Weighted cluster bounds for the Hubbard model of poly(p-phenylene vinylene)

An infinite chain of C8H6 units is modelled by one π orbital on each of the sites A, B, C, D, E, F, G, L (carbon). Each cell's bonds, with the far end's cell offset in brackets, are of four types:
  α: G–L, with t = 2.6
  β: A–B, A–F, C–D, D–E, with t = 2.4
  γ: B–C, E–F, with t = 2.4
  δ: D–G, L–A(1), with t = 2.2
Coordination numbers are 3 for A and D, and 2 for B, C, E, F, G and L.

  H = −Σ_bonds t T_ij + Σ_sites (U/2) q_i²,

with T_ij = Σ_σ (c†_iσ c_jσ + h.c.) and q_i = n_i − 1. Here U = 6. Energies are in eV. There are n = 7/8 electrons per site, or 7 per cell (the neutral chain has 8 per cell, so it is doped), and e is the ground-state energy per site. How well do clusters of 2 to 8 sites, and stars, bound e from below?

Bounds are rounded outwards (lower ones down, upper ones up), and levels are rounded down unless marked “about”. Unless stated otherwise, gaps and percentages come from the printed numbers.

Single bonds. Sharing each site's terms equally among its bonds writes H − μ Σ q_i, with μ = −5.5, as a sum of two-site operators h.
  α, 1 per cell (1 = G, 2 = L): h = −2.6 T_12 + 1.5(q_1² + q_2²) + 2.75(q_1 + q_2). With N = 0 to 4 electrons the lowest levels are −2.5, −3.85, 1.5 − 0.1√2929 ≥ −3.9121, 1.65 and 8.5.
  β, 4 per cell (1 = A, 2 = B): h = −2.4 T_12 + q_1² + 1.5 q_2² + (11/6) q_1 + 2.75 q_2. The levels are −25/12, −3.4507, −3.7608, 1.0393 and 85/12.
  γ, 2 per cell (1 = B, 2 = C): h = −2.4 T_12 + 1.5(q_1² + q_2²) + 2.75(q_1 + q_2). The levels are −2.5, −3.65, 1.5 − 0.3√281 ≥ −3.5290, 1.85 and 8.5.
  δ, 2 per cell (1 = D, 2 = G): h = −2.2 T_12 + q_1² + 1.5 q_2² + (11/6) q_1 + 2.75 q_2. The levels are −25/12, −3.2516, −3.3766, 1.2304 and 85/12.
A cell has ⟨Σ q_i⟩ = −1, so e ≥ [−3.9121 + 4 × (−3.7608) + 2 × (−3.65) + 2 × (−3.3766) + 5.5]/8 ≥ −3.4386.

Stars. Give each site its own terms, with μ = −1, and half of each of its bonds. Its neighbours then enter through a single orbital 2, with hopping ½√(Σt²).
  A and D: Σt² = 2 × 2.4² + 2.2², so h = −√4.09 T_12 + 3 q_1² + q_1, with lowest levels 2, 1 − 0.1√509 ≥ −1.2562, −2.8703, 2 − 0.1√809 ≥ −0.8443 and 4 for N = 0 to 4.
  B, C, E and F: Σt² = 2 × 2.4², so h = −√2.88 T_12 + 3 q_1² + q_1, with lowest levels 2, 1 − 0.2√97 ≥ −0.9698, −2.2684, 2 − 0.4√43 ≥ −0.6230 and 4 for N = 0 to 4.
  G and L: Σt² = 2.6² + 2.2², so h = −√2.9 T_12 + 3 q_1² + q_1, with lowest levels 2, 1 − 0.1√390 ≥ −0.9749, −2.2792, 2 − 0.1√690 ≥ −0.6268 and 4 for N = 0 to 4.
So e ≥ [2 × (−2.8703) + 4 × (−2.2684) + 2 × (−2.2792) + 1]/8 ≥ −2.2966.

Upper bounds come from trial states. Uncorrelated sites, filled at random so as to minimize just the on-site terms, have energy 0.375. A Hartree–Fock state with no appreciable local spins and about equal densities on equivalent sites gives e ≤ −1.6001. Matrix-product states of bond dimension 16, 40 and 100 give e ≤ −1.7477, −1.8125 and −1.8247. A gap is the distance from a lower bound to −1.8247, relative to the energy 0.375 + 1.8247 = 2.1997 gained over the uncorrelated sites.

Anderson's clusters. Averaging a ground state over the lattice's symmetries keeps its energy and gives equivalent terms equal means. The equivalent sites are A ~ D, B ~ C ~ E ~ F and G ~ L. So if a cluster operator h has the same total coefficient, for each type of term, as one cell of H − μ Σ q_i, then 8e + μ = ⟨h⟩, which is at least the lowest level λ of h over all sectors of particle number and Sᶻ. Each bound has its own best μ, and a cluster's means refer to a mixture of the lowest states of h with the right density. Several clusters (I, II, …) may share h, and then their λ add. In equal sharing, each of them counts once for every symmetric copy that it has per cell. The table gives the lower bound on e when each total is shared equally, and when the shares are optimized. Sites are named by position, so B1 is site B of cell 1.
row | sites | shape | bonds | largest sector | equal weights | optimized | gap | seconds
(a) | A0 B0 C0; D0 G0 L0; A0 B0 F0 | path; path; path | 1β 1γ; 1α 1δ; 2β | 9 | −2.5925 | −2.4955 | 30% | 0.2
(b) | C0 D0 G0 L0; A0 B0 C0 F0 | path; path | 1α 1β 1δ; 2β 1γ | 36 | −2.4946 | −2.3146 | 22% | 0.2
(c) | B0 C0 D0 G0 L0; A0 B0 C0 E0 F0 | path; path | 1α 1β 1γ 1δ; 2β 2γ | 100 | −2.2754 | −2.2218 | 18% | 0.3
(d) | B0 C0 D0 G0 L0; C0 D0 E0 G0 L0 | path; tree | 1α 1β 1γ 1δ; 1α 2β 1δ | 100 | −2.2684 | −2.1637 | 15% | 0.4
(e) | B0 C0 D0 E0 G0 L0 | tree | 1α 2β 1γ 1δ | 400 | −2.1425 | −2.0590 | 11% | 0.3
(f) | B0 C0 D0 E0 F0 G0 L0 | tree | 1α 2β 2γ 1δ | 1225 | −2.0543 | −2.0199 | 8.9% | 0.7
(g) | A0 B0 C0 D0 E0 F0 G0 L0 | 6-ring, two dangling sites | 1α 4β 2γ 1δ | 4900 | −2.0039 | −1.9170 | 4.2% | 8

Number the sites as listed, from 1. Row (a) has bonds β 12, γ 23 in I, α 23, δ 12 in II and β 12 13 in III. Its optimized weights, at μ = −1.57, round to
  h on I = −4.72 T_12 − 4.8 T_23 + 1.31 q_1² + 7.88 q_2² + 1.89 q_3² + 0.46 q_1 + 4.13 q_2 + 1.05 q_3.
  h on II = −2.6 T_23 − 4.4 T_12 + 1.6 q_1² + 5.58 q_2² + 0.42 q_3² + 1.29 q_1 + 3.17 q_2 − 0.03 q_3.
  h on III = −4.88(T_12 + T_13)/2 + 3.09 q_1² + 2.23(q_2² + q_3²)/2 + 1.39 q_1 + 1.1(q_2 + q_3)/2.
With 0, 1, 2, … electrons the lowest levels are about 5.44, −3.74, −9.337, −9.336, −7.63, 1.25, 16.72 on I; 3.17, −3.42, −7.321, −7.324, −6.64, 0.45, 12.03 on II; 2.83, −1.80, −4.872, −4.875, −3.68, 1.01, 7.81 on III. The proved minima give e ≥ [−9.3368 − 7.3239 − 4.8755 + 1.57]/8 ≥ −2.4958. A separate certificate, not shown, has less rounded coefficients, and its own minima over all particle numbers give −2.4955.

Row (d) has bonds α 45, β 23, γ 12, δ 34 in I and α 45, β 12 23, δ 24 in II. Its optimized weights, at μ = −1.6, round to
  h on I = −1.35 T_45 − 4.13 T_23 − 4.8 T_12 − 1.49 T_34 + 1.9 q_3² + 2.76 q_1² + 7.08 q_2² + 2.12 q_4² + 0.82 q_5² + 0.53 q_3 + 1.52 q_1 + 3.99 q_2 + 0.53 q_4 + 0.04 q_5.
  h on II = −1.25 T_45 − 5.47(T_12 + T_23)/2 − 2.91 T_24 + 4.1 q_2² + 2.16(q_1² + q_3²)/2 + 2.44 q_4² + 0.62 q_5² + 2.67 q_2 + 0.89(q_1 + q_3)/2 + 1.61 q_4 + 1.02 q_5.
The levels are about 8.07, −0.58, −6.29, −9.01, −10.700, −10.698, −9.62, −6.71, −2.72, 6.60, 21.29 on I; 3.13, −2.84, −7.11, −8.00, −8.213, −8.208, −7.09, −4.77, −1.76, 5.51, 15.51 on II. The proved minima give e ≥ [−10.6996 − 8.2128 + 1.6]/8 ≥ −2.1641. A separate certificate with less rounded coefficients gives −2.1637.

Row (e) has bonds α 56, β 23 34, γ 12, δ 35. Its optimized weights, at μ = −1.99, round to
  h = −2.6 T_56 − 6.37 T_23 − 3.23 T_34 − 4.8 T_12 − 4.4 T_35 + 6 q_3² + 2.8 q_1² + 8.17 q_2² + 1.03 q_4² + 4.53 q_5² + 1.47 q_6² + 3.98 q_3 + 2.3 q_1 + 4.86 q_2 + 0.8 q_4 + 2.73 q_5 + 1.25 q_6.
The levels are about 8.08, −3.51, −12.10, −15.60, −17.75, −18.462, −18.459, −15.38, −11.66, −4.61, 4.22, 20.07, 39.92. The proved minimum gives e ≥ [−18.4624 + 1.99]/8 ≥ −2.0591. A separate certificate with less rounded coefficients gives −2.0590.

Row (f) has bonds α 67, β 23 34, γ 12 45, δ 36. In its certificate, at μ = −1.1, h is the sum over rows of the coefficient times the average of the operators.
operators | equal share | mean at equal shares (uncertified) | optimized coefficient, rounded
q_i² on B, C, E and F, total 12:
  q_1², q_5² | 1/2 | 0.31 | 2.68
  q_2², q_4² | 1/2 | 0.38 | 9.32
q_i² on G and L, total 6:
  q_6² | 1/2 | 0.36 | 4.49
  q_7² | 1/2 | 0.31 | 1.51
q_i on B, C, E and F, total 4.4:
  q_1, q_5 | 1/2 | −0.18 | 0.34
  q_2, q_4 | 1/2 | −0.09 | 4.06
q_i on G and L, total 2.2:
  q_6 | 1/2 | −0.07 | 1.81
  q_7 | 1/2 | −0.15 | 0.39
The terms that leave no choice add −2.6 T_67 − 9.6(T_23 + T_34)/2 − 4.8(T_12 + T_45)/2 − 4.4 T_36 + 6 q_3² + 2.2 q_3.
The levels are about 15.20, 3.59, −5.44, −9.35, −12.81, −15.11, −17.259, −17.257, −16.13, −12.54, −8.73, −2.56, 4.19, 17.08, 32.80. The proved minimum gives e ≥ [−17.2588 + 1.1]/8 ≥ −2.0199. Equal weights let ⟨q_2⟩ exceed ⟨q_1⟩ by 0.09, and the optimum brings both to about −0.13.

Reweighting (f) gains 0.0344, or 15% of its gap at equal weights. By the unrounded bounds of separate runs, reweighting only q_i² gives 26% of that gain and only q_i gives 16%.

The gap 0.1952 of (f) splits among the terms of H by the difference of their uncertified means:
term | coefficient per site | mean in the bound | in the best trial state | part of the gap
T_ij on α bonds | −0.325 | 1.4704 | 1.2618 | 0.0678
T_ij on β bonds | −1.2 | 1.0638 | 0.9565 | 0.1288
T_ij on γ bonds | −0.6 | 1.3861 | 1.3586 | 0.0165
T_ij on δ bonds | −0.55 | 0.9588 | 0.9692 | −0.0057
q_i² on A and D | 0.75 | 0.3921 | 0.3902 | −0.0014
q_i² on B, C, E and F | 1.5 | 0.3581 | 0.3400 | −0.0272
q_i² on G and L | 0.75 | 0.3497 | 0.3716 | 0.0164

Result: −1.9170 ≤ e ≤ −1.8247 eV, a gap of 4.2%. The lower bound comes from row (g), by a separate certificate that is not shown. The best mean-field energy found, −1.6001, is too high by 0.2246 to 0.3169.